Raising a lower bound with cutting planes, one fixed square at a time: one Ga–H σ bond and one empty orbital of gallane with its Ga–H4 bond stretched to 3.80 Å

Gallane (GaH₃, SMILES [GaH3]), with its Ga–H4 bond stretched from 1.57 to 3.80 Å. We keep 2 electrons in 3 localized RHF/def2-SVP orbitals, and freeze the other 32. Filled in the mean field: 1 = σ(Ga–H4). Empty: 2 = p(Ga), 3 = σ*(Ga–H4).

Let a_p and b_p remove an up and a down electron from orbital p, and E_pq = a_p†a_q + b_p†b_q. Then H = Σ h_pq E_pq + ½ Σ (pq|rs) (E_pq E_rs − δ_qr E_ps) is defined by these rounded integrals, with h_pq = h_qp and (pq|rs) = (qp|rs) = (rs|pq). Any others are set to zero. That can drop small repulsion integrals, apart from their mean field, which we add to h. With that and the rounding, this H is only a model of the active space. Energies are in millihartree.
h11 = −612, h22 = −340, h33 = −411, h13 = 82
(11|11) = 346, (11|22) = 181, (11|33) = 287, (22|22) = 317, (22|33) = 240, (33|33) = 296
(12|12) = 10, (13|13) = 110, (23|23) = 14
(11|13) = −82, (22|13) = 60, (33|13) = −13
(12|23) = 9

E₀ is the lowest energy of this finite-basis H for 2 electrons with total spin 0. ⟨H⟩ is linear in the moments γ_pq = ⟨E_pq⟩ and Γ(pq|rs) = ⟨E_pq E_rs⟩ − δ_qr γ_ps, the spin-free one- and two-electron reduced density matrices (RDMs). As H is real, we can take the state to be real, with γ_pq = γ_qp and Γ(pq|rs) = Γ(rs|pq) = Γ(qp|sr). Minimizing ⟨H⟩ over all values of the moments that meet a chosen set of necessary conditions is a semidefinite program, and gives a lower bound (the variational 2-RDM method, or bootstrap).

Our operators are the excitations E_pq, the triplet excitations M_pq = √6 b_p†a_q, the singlet pairs S_pq = b_q a_p + b_p a_q, the triplet pairs T_pq = √6 a_q a_p, the hole pairs S† and T†, and c_p = √2 a_p and c†. The square roots only clear fractions. Averaging a state over all directions of its spin leaves γ and Γ unchanged, so we always do so, for trial states too. Then γ and Γ determine the averages of our operators' products. Normal ordering gives
⟨E_pq†E_rs⟩ = δ_pr γ_qs + Γ(qp|rs)
⟨M_pq†M_rs⟩ = 3δ_pr γ_qs − Γ(qp|rs) − 2Γ(qs|rp)
⟨S_pq†S_rs⟩ = Γ(pr|qs) + Γ(ps|qr)

The N-representability conditions that we impose are:
- Sum rules, two for the number of electrons and one for the total spin: R = Σ γ_pp − 2, R_pq = Σ_r Γ(pq|rr) − γ_pq and V_pq = Σ_r Γ(pr|rq) − γ_pq are zero.
- Box bounds: 0 ≤ γ_pp ≤ 2, 0 ≤ Γ(pp|qq) ≤ 4, and any other γ is within ±1 and Γ within ±2.
- ⟨A†A⟩ ≥ 0 for each single operator A above.
- The square O†O has ⟨O†O⟩ ≥ 0 for every real combination O of the operators in a chosen basis, so that their moment matrix ⟨A†B⟩ is positive semidefinite. It has a block for each type of operator, and the constant 1 counts as type E. Complete blocks give the P (S, T), Q (S†, T†) and G (E, M) conditions. With only two electrons, P alone would already be exact.

This H is small enough to diagonalize, so we do that first. To make a trial state, we take the main kets of the exact lowest state, and optimize and round their amplitudes. This trial state, which we don't normalize, gives an upper bound. In its kets, pq creates the singlet pair a_p†b_q† + a_q†b_p†, and pp creates a_p†b_p†.
ψ = 50|11⟩ − 16|33⟩ + 4|13⟩
Its energy is U ≈ −912.250, and its correlation energy, counted from its first ket, is 34. The orbitals hold 1.80, 0.00 and 0.20 electrons. By the gap we mean U minus the lower bound, and by a gain or loss a rise or fall of the lower bound. We also solve with complete blocks beforehand, and use that bound and E₀ to judge our progress and decide when to stop.

We start with the operators that come nearest to annihilating ψ, those whose ⟨A†A⟩ in ψ is under 0.5 times its average over all states with this number and spin:
Block E: all but the constant, E11, E21 and E31
Block M: all but M21 and M31
Block S: all but S11 and S33
Block S†: S11†, S12†, S13†
Block T†: T12†, T13†
Block c: c2, c3
Block c†: c1†
The bound is then −1118.1.

Instead of enlarging the basis, we now add cutting planes: single conditions ⟨O†O⟩ ≥ 0, in which O has up to 4 terms with fixed coefficients. The most violated cut on a few operators is the lowest eigenvector of their moment matrix at the minimizer. We also try 1 − θ times that matrix plus θ times the trial state's, which favours an O that nearly annihilates ψ. The eigenvectors are scaled and rounded to integers.

If the square averages to −v at the minimizer and to s in ψ, then moving the minimizer a fraction v/(v + s) of the way to ψ satisfies the cut. So its gain has the ceiling gap × v/(v + s). At each step we search all the operators, in the basis or not, for small sets that give a violated cut, and shortlist up to ten by cheap estimates that use ψ. We make their cuts for θ = 0, 0.5, 0.8 and 0.95, and discard any that the minimizer satisfies. We try the rest by solving again, and keep the best. Those that we show or work through are picked afterwards: the winner, and a random sample that favours cuts from the same set. Choices are made before rounding, and ties or very near ties are broken arbitrarily. Gains, losses and computed bounds follow from the rounded gaps, so a very small gain or loss shows as zero. Moments, matrix entries, weights and other diagnostics are each rounded from unrounded values, so they can disagree in the last digits, or show as zero when small. Numbers are computed in floating point unless they are called proved. Proved bounds are rounded outwards, and the windows between them come from the printed numbers, as do percentages. By the minimizer we mean the optimal moments, taken near their analytic centre if they aren't unique.

The dual solution is a certificate: it writes ⟨H⟩ as the bound plus nonnegative terms, such as weighted squares. A term's slack is its value in ψ, so the slacks add up to the gap and show where the bound, or ψ, falls short. In a tight certificate, an operator's square can therefore have a large weight only if the operator nearly annihilates ψ. A certificate's split into squares isn't unique, so squares that we quote in different places can come from different splits.

Step 1. The gap is 205.8. We try 17 cuts, and show 6.
Slack in each block or other part of the certificate, leaving out any that rounds to zero: box bounds 180, single operators 9, E 3, M 11, S† 1, T† 1, c 1.
Terms with most slack, taking at most one from each block: 110(2 + Γ(13|13)) has 157.
The minimizer has Γ(13|13) = −2 (−0.57 in ψ; coefficient 110 in ⟨H⟩, counting every term with this moment). For A = E13 and B = E31,
⟨A†A⟩ = γ33 + Γ(13|31) = 0
⟨A†B⟩ = Γ(13|13) = −2, ⟨B†B⟩ = γ11 + Γ(13|31) = 2
In ψ, these entries are 0.207; −0.574, 1.82.
θ | O | ⟨O†O⟩ | in ψ | ceiling | gain
0 | 2A + B | −6.0 | 0.35 | 194 | 152.3
0.95 | 3A + B | −10 | 0.2 | 202 | 109.2
0.95 | 3 M13 − M31 | −30 | <0.1 | 206 | 183.4
0.8 | 2 S33 + S11 + S22 | −20 | 0.5 | 201 | 95.0
0 | 2 S33 + S11 | −12 | 0.5 | 198 | 165.0
0 | 2 S11† + S33† | −12 | 0.5 | 198 | 165.0
We keep the square of 3 M13 − M31. To see why M13 and M31 go together, note that M13|33⟩ = −M31|11⟩. These kets have amplitudes −16 and 50 in ψ, so they cancel in M13 − 0.32 M31. Its square averages to 0 in ψ, against 0.55 for M13 alone.

Step 2. The gap is 22.42. We try 15 cuts, and show 6.
Slack by part: box bounds 20.4, single operators 0.6, E 0.1, M 0.7, cuts 0.1, S 0.4, S† 0.1.
Terms with most slack: 10(2 + Γ(12|12)) has 20.
The minimizer has Γ(12|12) = −2 (0.00 in ψ; coefficient 10 in ⟨H⟩). For A = S22 and B = S11,
⟨A†A⟩ = 2Γ(22|22) = 0
⟨A†B⟩ = 2Γ(12|12) = −4, ⟨B†B⟩ = 2Γ(11|11) = 4
In ψ, these entries are 0; 0, 3.59.
θ | O | ⟨O†O⟩ | in ψ | ceiling | gain
0 | 2A + B | −12 | 3.6 | 17.2 | 15.00
0.8 | 4A + B | −28 | 3.6 | 19.9 | 17.50
0.95 | 13A + B | −100 | 3.6 | 21.6 | 19.23
0 | 2 E12 + E21 | −6.0 | 1.8 | 17.2 | 15.00
0.8 | 7 S33 + 2 S11 | −2.7 | 0.21 | 20.8 | 2.09
0 | 2 S11† + S22† | −12 | 5.5 | 15.4 | 12.21
We keep the square of 13 S22 + S11. Since S22 takes an electron from the nearly empty p(Ga), it nearly annihilates ψ, and its square averages to about 0 there.

Step 3. The gap is 3.19. We try 17 cuts, and show 7.
Slack by part: box bounds 0.40, single operators 0.66, E 0.10, M 0.71, cuts 0.74, S 0.44, S† 0.06, T† 0.03, c 0.03, c† 0.02.
Terms with most slack: the square of S22 + 0.08 S11 with weight 32 has 0.7; the square of M33 − 0.98 M11 − 0.73 M13 with weight 15 has 0.5.
The minimizer has Γ(33|33) = 0 (0.18 in ψ). For A = S33 and B = S11,
⟨A†A⟩ = 2Γ(33|33) = 0
⟨A†B⟩ = 2Γ(13|13) = −0.6667, ⟨B†B⟩ = 2Γ(11|11) = 4
In ψ, these entries are 0.3673; −1.1478, 3.587.
θ | O | ⟨O†O⟩ | in ψ | ceiling | gain
0 | 5A + B | −2.7 | 1.3 | 2.15 | 1.31
0.5 | 4A + B | −1.3 | 0.28 | 2.62 | 1.85
0.8 | 7A + 2B | −2.7 | 0.21 | 3.0 | 2.14
0.95 | 13A + 4B | −5.3 | 0.09 | 3.1 | 2.33
0 | 5 M13 − M31 | −4.0 | 1.9 | 2.16 | 0.94
0.5 | 37 S22 + S11 | −7.4 | 3.6 | 2.15 | 0.50
0.8 | 7 S11† + 2 S33† | −2.7 | 0.21 | 3.0 | 0.61
We keep the square of 13 S33 + 4 S11. Note that S33|33⟩ = S11|11⟩. These kets have amplitudes −16 and 50 in ψ, so they cancel in S33 + 0.32 S11. Its square averages to 0 in ψ, against 0.37 for S33 alone.

Step 4. The gap is 0.864. We try 14 cuts, and show 6.
Slack by part: M 0.10, cuts 0.74, S 0.02.
The minimizer has γ13 = −0.01 (0.10 in ψ; coefficient 164 in ⟨H⟩). For A = M13, B = M33 and C = M31,
⟨A†A⟩ = 3γ33 − 2Γ(11|33) − Γ(13|31) = 0.5617
⟨A†B⟩ = −3Γ(13|33) = 0.136, ⟨B†B⟩ = 3γ33 − 3Γ(33|33) = 0.033
⟨A†C⟩ = −3Γ(13|13) = 1.737, ⟨B†C⟩ = 3γ13 − 3Γ(13|33) = 0.109, ⟨C†C⟩ = 3γ11 − 2Γ(11|33) − Γ(13|31) = 5.37
In ψ, these entries are 0.55093; 0.13773, 0.03443; 1.72166, 0.4304, 5.3802.
θ | O | ⟨O†O⟩ | in ψ | ceiling | gain
0 | 3A − 3B − C | −1.5 | 0.42 | 0.68 | 0.000
0.5 | 7A − 6B − 2C | −7.3 | 0.31 | 0.83 | 0.000
0.8 | 8A − 7B − 2C | −8.7 | 0 | 0.86 | 0.000
0.5 | 39 M12 − M21 | −8.9 | 5.4 | 0.54 | 0.132
0 | 21 S22 + S11 | −2.1 | 3.6 | 0.32 | 0.246
0 | 3 S22 + 3 S33 + S11 | −1.4 | 0.01 | 0.86 | 0.717
We keep the square of 3 S22 + 3 S33 + S11.

With 4 cuts, the bound is −912.397 and the gap is 0.147. We stop here, because the gap meets our target of 0.189. We did try 9 more cuts, which would have gained up to 0.018, but we leave them out. These are the cuts' weights in the final certificate, and what each is now worth:
step | gain when added | weight now | loss if removed now
1 | 183.4 | 0.64 | 1.553
2 | 19.23 | 0 | 0.000
3 | 2.33 | 0.43 | 2.270
4 | 0.717 | 0.83 | 0.717
Putting the cuts' terms into the basis instead (3 more operators), so that the solver can choose the coefficients, leaves a gap of 0.107.

For comparison, we can always take the most violated cut that we find, with θ = 0. To offset the factors √6, we divide the violations in blocks M, T and T† by 3 before comparing them. That gives these cuts and gaps: S11 + S22 + S33 → 175.8; 2 S33 + S11 → 25.75; 2 S22 + 2 S33 + S11 → 20.75; 4 S33 + S11 → 3.65. After as many cuts, the search above had 0.147.

Completing every block, which gives all of P, Q and G, would leave a gap of 0.107. Adding the T1 and T2 conditions as well, ⟨O†O + OO†⟩ ≥ 0 for every cubic O, would leave 0.107.

For a proof in whole numbers, we take the conditions that we chose, and leave out operators or split blocks wherever that loses little. We then search for whole numbers near their sum-of-squares certificate for 400⟨H⟩, by lattice reduction and simulated annealing, having found nothing good enough for 10⟨H⟩, 20⟨H⟩, 40⟨H⟩ or 100⟨H⟩. Each Gram matrix Z below is given by its lower triangle. It is positive semidefinite, since in Gaussian elimination every pivot is positive, and so Σ Z_AB ⟨A†B⟩ ≥ 0.

M33: 27654
M13: −7823 2223
M11: −4750 1377 932
Pivots: 27654, 10, 4.9

M32: 18052
M12: −16125 14511
M23: 1065 −952 63
Pivots: 18052, 107, 0.16

S23: 12732
S12: 3947 1417
Pivots: 12732, 193

S22: 3049
S13: 372 52
Pivots: 3049, 6.6

Single squares, with |O|² = O†O: 258|3 M13 − M31|² + 170|13 S33 + 4 S11|² + 333|3 S22 + 3 S33 + S11|²
Sum rules: −182480 R + 47959 R11 − 24394 R13 + 52046 R22 + 66888 R33 + 17931 V11 − 32944 V13 − 837 V22 + 11820 V33
Subtract the averages of all these from 400⟨H⟩. For example, these coefficients of 400⟨H⟩ split as follows:
γ13: 65600 = 8262 (M) + 57338 (sum rules)
Γ(11|13): −65600 = −8262 (M) − 57338 (sum rules)
Γ(13|13): 44000 = 44000 (single squares)
Γ(13|31): 44000 = −2580 (single squares) + 16777 (M) + 52 (S) + 29751 (sum rules)
Γ(13|33): −10400 = 46938 (M) − 57338 (sum rules)
The remainder is −364960 + 2γ33 + 7Γ(11|33) + 4Γ(12|12) + 99Γ(22|22) + 564Γ(22|33) + 2Γ(23|23), which by the box bounds is at least −364972.
So E₀ ≥ −364972/400. The computed bound was −912.397, so this shorter proof gives up 0.033.

With the trial state, we have proved −912.430 ≤ E₀ ≤ −912.249, a window of 0.181, or 0.53% of ψ's correlation energy. Our earlier diagonalization gave E₀ ≈ −912.357, so the lower bound is off by 0.073 and the upper by 0.108.